20 spin-polarized electrons on Haldane's sphere at 2l = 26 with V₁ repulsion

N = 20 spin-polarized electrons share the 27 orbitals of one Landau level on a sphere, a finite shell with l = 13. That is one flux quantum above the value 2l = (5/4) N of the conjugate Laughlin ν = 4/5 state. With n_m the number of pairs of angular momentum 2l − m (m odd), and Haldane's pseudopotentials V_m as coefficients,
H = n₁.
Bound the ground-state energy E.

After allowing for any numerical error, bounds are rounded outwards (lower ones down, upper ones up), and the certificate's constant down. Gaps come from the printed numbers.

The 13 numbers n_m ≥ 0 sum to 190. Spread evenly over the pair states they give 27.6068, the mean energy of all 888,030 states. The occupations 111000111111111100011111110 of the L_z orbitals give E ≤ 25.3417. An unrestricted determinant (0.3 s) gives E ≤ 24.7847. The best vector in 19,138 occupation states (3 s) gives E ≤ 24.5556. Gaps to the best upper bound are given as shares of the 3.0512 gained below that mean.

Minimizing ⟨H⟩ over mean n_m, under conditions that every state obeys, bounds E from below. The rank-k density multipole has the square G_k = 20 + 2 Σ R_k(m) n_m ≥ 0, where the 6j symbol in R_k(m) = 27(−1)^m{13 13 26−m; 13 13 k} makes it a polynomial in x = (26 − m)(27 − m)/364 − 1: R₁ = x, R₂ = (1092 x² + 3 x − 364)/725. The seven holes form h_m = n_m − (13/27) w_m ≥ 0 pairs in a channel of w_m states, so n₁ ≥ 221/9, n₃ ≥ 611/27, n₅ ≥ 559/27 and so on.
The G_k with k ≤ 3 leave the bound at the trivial 0.
With G₁, …, G₄ alone, the minimum 10.3291 has n₁ ≈ 10.3291, n₃ ≈ 68.03, n₁₁ ≈ 77.93, n₁₃ ≈ 13.78 and n₂₅ ≈ 19.93, where R₄ ≈ −0.256, −0.338, 0.010, −0.285, 0.945 and G₁ = G₂ = G₃ = G₄ = 0. Dually, with rounded multipliers, every V_m ≥ 0.1873 + 0.6228 R₁ + 0.8546 R₂ + 0.7329 R₃ + 0.3177 R₄, and Σ R_k n_m ≥ −10, so E ≥ 190·0.1873 − 10·2.5280 ≥ 10.3070.
With G₁, …, G₅ alone, the minimum 16.0198 has n₁ ≈ 16.0198, n₃ ≈ 53.31, n₉ ≈ 68.70, n₁₁ ≈ 6.40, n₁₇ ≈ 16.75 and n₁₉ ≈ 28.82, where R₅ ≈ −0.427, 0.009, −0.255, −0.340, 0.422, 0.312 and G₁ = G₂ = G₃ = G₄ = G₅ = 0. Dually, again with rounded multipliers, every V_m ≥ 0.2414 + 0.6736 R₁ + 0.8818 R₂ + 0.7976 R₃ + 0.4681 R₄ + 0.1646 R₅, so E ≥ 190·0.2414 − 10·2.9857 ≥ 16.0090.
With G₁, …, G₆ alone, the minimum 16.7488 has n₁ ≈ 16.7488, n₃ ≈ 50.61, n₇ ≈ 10.44, n₉ ≈ 59.56, n₁₅ ≈ 9.51, n₁₇ ≈ 35.92 and n₂₅ ≈ 7.21, where R₆ ≈ −0.464, 0.296, −0.295, −0.191, 0.096, −0.279, 0.885 and G₁ = G₂ = G₃ = G₄ = G₅ = G₆ = 0.
With G₁, …, G₁₀ alone, the minimum 17.0560 has n₁ ≈ 17.056, n₃ ≈ 49.11, n₇ ≈ 24.24, n₉ ≈ 26.79, n₁₁ ≈ 22.45, n₁₃ ≈ 13.15, n₁₇ ≈ 3.99, n₁₉ ≈ 31.63 and n₂₅ ≈ 1.58, where R₁₀ ≈ −0.114, −0.299, −0.132, −0.098, 0.269, −0.124, 0.246, 0.188, 0.698 and G₁ = G₂ = G₃ = G₄ = G₅ = G₆ = G₉ = G₁₀ = 0.
Each row gives the bound, and the multipole that its minimum violates most, both from unrounded n_m.
conditions | E ≥ | gap | worst multipole | time
G_k, k ≤ 3 | 0.0000 | 805% | G₄ = −102 | <1 ms
G_k, k ≤ 4 | 10.3291 | 466% | G₅ = −80 | <1 ms
G_k, k ≤ 5 | 16.0198 | 280% | G₉ = −45 | 1 ms
G_k, k ≤ 6 | 16.7488 | 256% | G₉ = −60 | 1 ms
G_k, k ≤ 8 | 16.7488 | 256% | G₉ = −60 | 2 ms
G_k, k ≤ 10 | 17.0560 | 246% | G₁₁ = −45 | 3 ms
G_k, k ≤ 12 | 18.3557 | 203% | G₁₃ = −17 | 3 ms
G_k, k ≤ 16 | 19.2095 | 175% | G₂₀ = −4.9 | 4 ms
G_k, k ≤ 20 | 19.2322 | 174% | all ≥ 0 | 6 ms
all G_k, holes | 24.5555 | 0.0033% | all ≥ 0 | 0.2 s

A rounded certificate for the full linear program subtracts
h₁
from H, leaving the constant 24.5555555 and pair energies ≥ 0.0000000. So E ≥ 0 + 24.5555555 ≥ 24.5555.

In all, 24.5555 ≤ E ≤ 24.5556.

The mean n_m for m ≤ 19 at each optimum, and the structure factor from all the unrounded n_m (uncertified):
m | x | spread evenly | linear program | best trial
1 | 0.79 | 27.61 | 24.56 | 24.56
3 | 0.52 | 25.44 | 31.20 | 26.57
5 | 0.27 | 23.28 | 20.70 | 23.93
7 | 0.04 | 21.11 | 19.36 | 21.33
9 | −0.16 | 18.95 | 17.93 | 19.03
11 | −0.34 | 16.78 | 14.93 | 16.94
13 | −0.50 | 14.62 | 14.59 | 14.83
15 | −0.64 | 12.45 | 15.01 | 12.67
17 | −0.75 | 10.28 | 12.18 | 10.43
19 | −0.85 | 8.12 | 7.22 | 8.20
G_k/20 for k = 1, …, 12, linear program: 0, 0.53, 0, 0, 0.34, 0.77, 0.31, 0.83, 0, 0.20, 0, 0.19.
Best trial: 0.04, 0.10, 0.19, 0.31, 0.42, 0.45, 0.41, 0.36, 0.32, 0.28, 0.26, 0.25.

With the same H and other fluxes:
2l | E ≥ | E ≤
24 | 28.1999 | 28.2001
25 | 26.3846 | 26.3847
26 | 24.5555 | 24.5556
27 | 22.7142 | 22.7143
The cusp E(25) + E(27) − 2E(26) lies between −0.0124 and −0.0120, so it is negative.